Saturation field of competing exchange on the bilayer J₁–J₂ honeycomb lattice, J = (1, 0.5, −3)

Spins 1/2 sit on the infinite bilayer J₁–J₂ honeycomb lattice. Its 2D cell has four sites (A1 to A4), and A2(−1,0) is A2 shifted by (−1,0) cells. Each cell's 20 bonds form three symmetry classes:
class 1, J₁ = 1: A1–A2, A1–A2(−1,0), A1–A2(0,−1), A3–A4, A3–A4(1,0), A3–A4(0,1) (in a layer, making separate nets)
class 2, J₂ = 0.5: A1–A1(1,0), A1–A1(0,1), A1–A1(1,−1), A2–A2(1,0), A2–A2(0,1), A2–A2(1,−1), A3–A3(1,0), A3–A3(0,1), A3–A3(1,−1), A4–A4(1,0), A4–A4(0,1), A4–A4(1,−1) (in a layer, making separate nets)
class 3, J₃ = −3: A1–A4, A2–A3 (rungs, making dimers)
H = Σ J Sᵢ·Sⱼ − h Σ Sᶻᵢ counts each bond once, with ħ = 1. Bound h*, the least h at which the fully polarized state is a ground state.

Bounds are rounded outwards (lower ones down, upper ones up), and a tiny safety margin can shift even round values. Gaps come from the printed bounds.

Let p₁, p₂, p₃ average the singlet projector Π = 1/4 − S·S by class, and n average ν = 1/2 − Sᶻ. A cell's energy exceeds the polarized state's by −6p₁ − 6p₂ + 6p₃ + 4hn. Since 0 ≤ Πᵢⱼ ≤ νᵢ + νⱼ, and the antiferromagnetic couplings sum to 6 at A1, h* ≤ 6.

Give a magnon, or one flipped spin, the amplitudes u = 1, −1, −1, 1 on A1, A2, A3, A4, changing sign with each step along the second axis. A bond's Π is then (Δu)²/2, and by class Σ(Δu)² is 4 × 2² = 16, 8 × 2² = 32 and 0. So h* ≥ (16 + 0.5 × 32)/(2 × 4) = 4.

A search for compact bound states of two, three or four magnons found none that beats one magnon.

Spread the coefficients of −6p₁ − 6p₂ + 6p₃ + 4hn over a cluster to make an operator W, perhaps with added terms whose weights cancel over equivalent places. If W ≥ 0, then summing its symmetry copies shows that no state lies below the polarized one, so h* ≤ h. Here is one of 11 clusters tried with tuned weights, the best trade-off of bound and simplicity in its size range:
I, A1 with four of its ten neighbours: A1, A4, A2, A2(−1,0), A2(0,−1)
The table has the best h at which a search by Newton's method certified each, to 0.001, with the number of free weights in brackets.
cluster | sites | equal weights | tuned weights | added pair terms | added three-site terms | gap relative to 4.000 | seconds
I | 5 | 5.001 | 4.001 (2) | none free | none free | 0.025% | 0.3

At h = 4.01, number the sites of I from 1 to 5 and share out these weights evenly:
Π, class 1, total −6: −6 over 1–3, 1–4, 1–5
Π, class 2, total −6: −6 over 3–4, 3–5, 4–5
Π, class 3, total 6: 6 over 1–2
ν, total 16.04: 4 over 1; 0 over 2; 12.04 over 3, 4, 5
With 1 to 5 flipped spins, W's lowest levels are 0.0019, 0.34, 2.6, 8.0, 16. Interval Cholesky factorization proves W ≥ 0.0018 outside the polarized state, where it vanishes, so h* ≤ 4.01. The table's 4.001 comes from a separate certificate at that h, with the weights tuned to seven decimals.

The best upper bound is the table's entry for I with tuned weights, whose certificate isn't printed. So 4.000 ≤ h* ≤ 4.001. The two sides are only 0.001 apart.